Dicke model of 20 + 10 qubits with a diamagnetic term and a direct dipole coupling

Qubits with Pauli matrices X, Y, Z form groups of N = 20 and 10, and Σₛ sums over group s. They couple to an untruncated mode through q = a + a† and yₛ = ΣₛXᵢ/√Nₛ. In units of a's quantum,
H = a†a + 0.125Σ₁Zᵢ + 0.25Σ₂Zᵢ + 0.1q² + 0.6qy₁ + 0.2qy₂ − 0.25y₁y₂.
Enclose the ground energy E over all spin sectors, and ⟨q²⟩.

Bounds are rounded outwards (lower ones down, upper ones up), and product states' energies are rounded up. Gaps come from the printed numbers.

With |A|² = A†A, a†a = |a − a†|²/4 + q²/4 − 1/2, so the commuting coordinates x = (q, y₁, y₂) have the potential xᵀKx/4, with K = [1.4, 1.2, 0.4; 1.2, 0, −0.5; 0.4, −0.5, 0]. The qubits' splittings are Δ = 0.25, 0.5. If each group were an oscillator (Holstein–Primakoff), the squared frequencies would be the eigenvalues of diag(1, 0.25, 0.5)(K + diag(0, 0.25, 0.5)), so z³ − 1.7125z² − 0.018125z + 0.176875 = 0 and z ≈ −0.301, 0.354, 1.66. A negative root means that ⟨X⟩ = 0 is unstable at large N, so there is no estimate. A product state with ⟨X⟩ = 0.988, 0.932, and each mode in its best Gaussian state, gives E ≤ −11.95699. Ritz's method on 5456 permutation-symmetric states about it gives E ≤ −11.96176, a gain of C ≈ 0.00477.

From below, subtract |A|²/4 for one operator A on each mode and each qubit, as if the ground state were a Gaussian in x.
For a: A = (a − a†) + 1.1817q + 1.0386y₁ + 0.299y₂. Its commutator leaves (1.1817 − 1)/2 = 0.09085.
For a qubit of group 1: A = −icY + 1.2614(X − y₁/√20) + (0.037q + 0.147y₁ − 0.1595y₂)/√20. Its own X has the weight 1.2614 + (0.147 − 1.2614)/20 = 1.20568, so c = 0.25/1.20568 ≈ 0.207352 makes the commutator supply 0.125Z. In the sum over the group, Σ(X − y/√N)² = N − y² and its cross terms cancel, so the group costs 20(c² + 1.2614²)/4 ≤ 8.17063.
For a qubit of group 2: A = −icY + 1.1737(X − y₂/√10) + (0.0468q − 0.7004y₁ + 1.1237y₂)/√10. Its own X has the weight 1.1737 + (1.1237 − 1.1737)/10 = 1.1687, so c = 0.5/1.1687 ≈ 0.427826, and the cost is 10(c² + 1.1737²)/4 ≤ 3.90152.
Let W's rows be the linear forms in x that end each A. What is left of K is
K + diag(0, 1.2614², 1.1737²) − WᵀW = [0.00002587, 0.0000261, −0.00001596; 0.0000261, 0.00027084, −0.00005542; −0.00001596, −0.00005542, 0.00002875].
That is positive semidefinite, with the nonzero pivots 2.6e-5, 2.4e-4, 1.3e-5, so E ≥ 0.09085 − 8.17063 − 3.90152 = −11.9813.

With more digits, and with parts of W left out:
restriction | lower bound | gap/C | time
no x in the mode's A (adiabatic) | −12.550 | 123 | 10 ms
W diagonal | −12.663 | 147 | 10 ms
no q in the qubits' A | −11.982 | 4.2 | 20 ms
no y in the mode's A | −12.538 | 121 | 20 ms
no restriction | −11.98029 | 3.9 | 10 ms

Re-optimized squares give H + 0.01q² ≥ −11.76429 and H − 0.01q² ≥ −12.209. Subtracting E ≤ −11.96176 and dividing shows 19.747 ≤ ⟨q²⟩ ≤ 24.724 in the ground state, where a's vacuum has 1.

With one thing changed, and C taken afresh in each row:
change | product state's ⟨X⟩ | its energy | oscillator estimate | E | gap/C
mode–qubit couplings × 0.25 | 0.8, 0.766 | −5.491 | unstable | [−5.553, −5.506] | 3.1
× 0.5 | 0.92, 0.844 | −6.584 | unstable | [−6.631, −6.594] | 3.7
× 0.75 | 0.97, 0.896 | −8.7352 | unstable | [−8.7677, −8.7422] | 3.6
× 1.5 | 0.997, 0.971 | −21.5112 | unstable | [−21.5250, −21.5136] | 4.8
× 2 | 0.999, 0.987 | −35.1135 | unstable | [−35.1226, −35.1147] | 6.6
each N × 4 | 0.988, 0.932 | −48.1027 | unstable | [−48.1254, −48.1076] | 3.6
each N × 20 | 0.988, 0.932 | −240.8803 | unstable | [−240.9037, −240.8861] | 3.0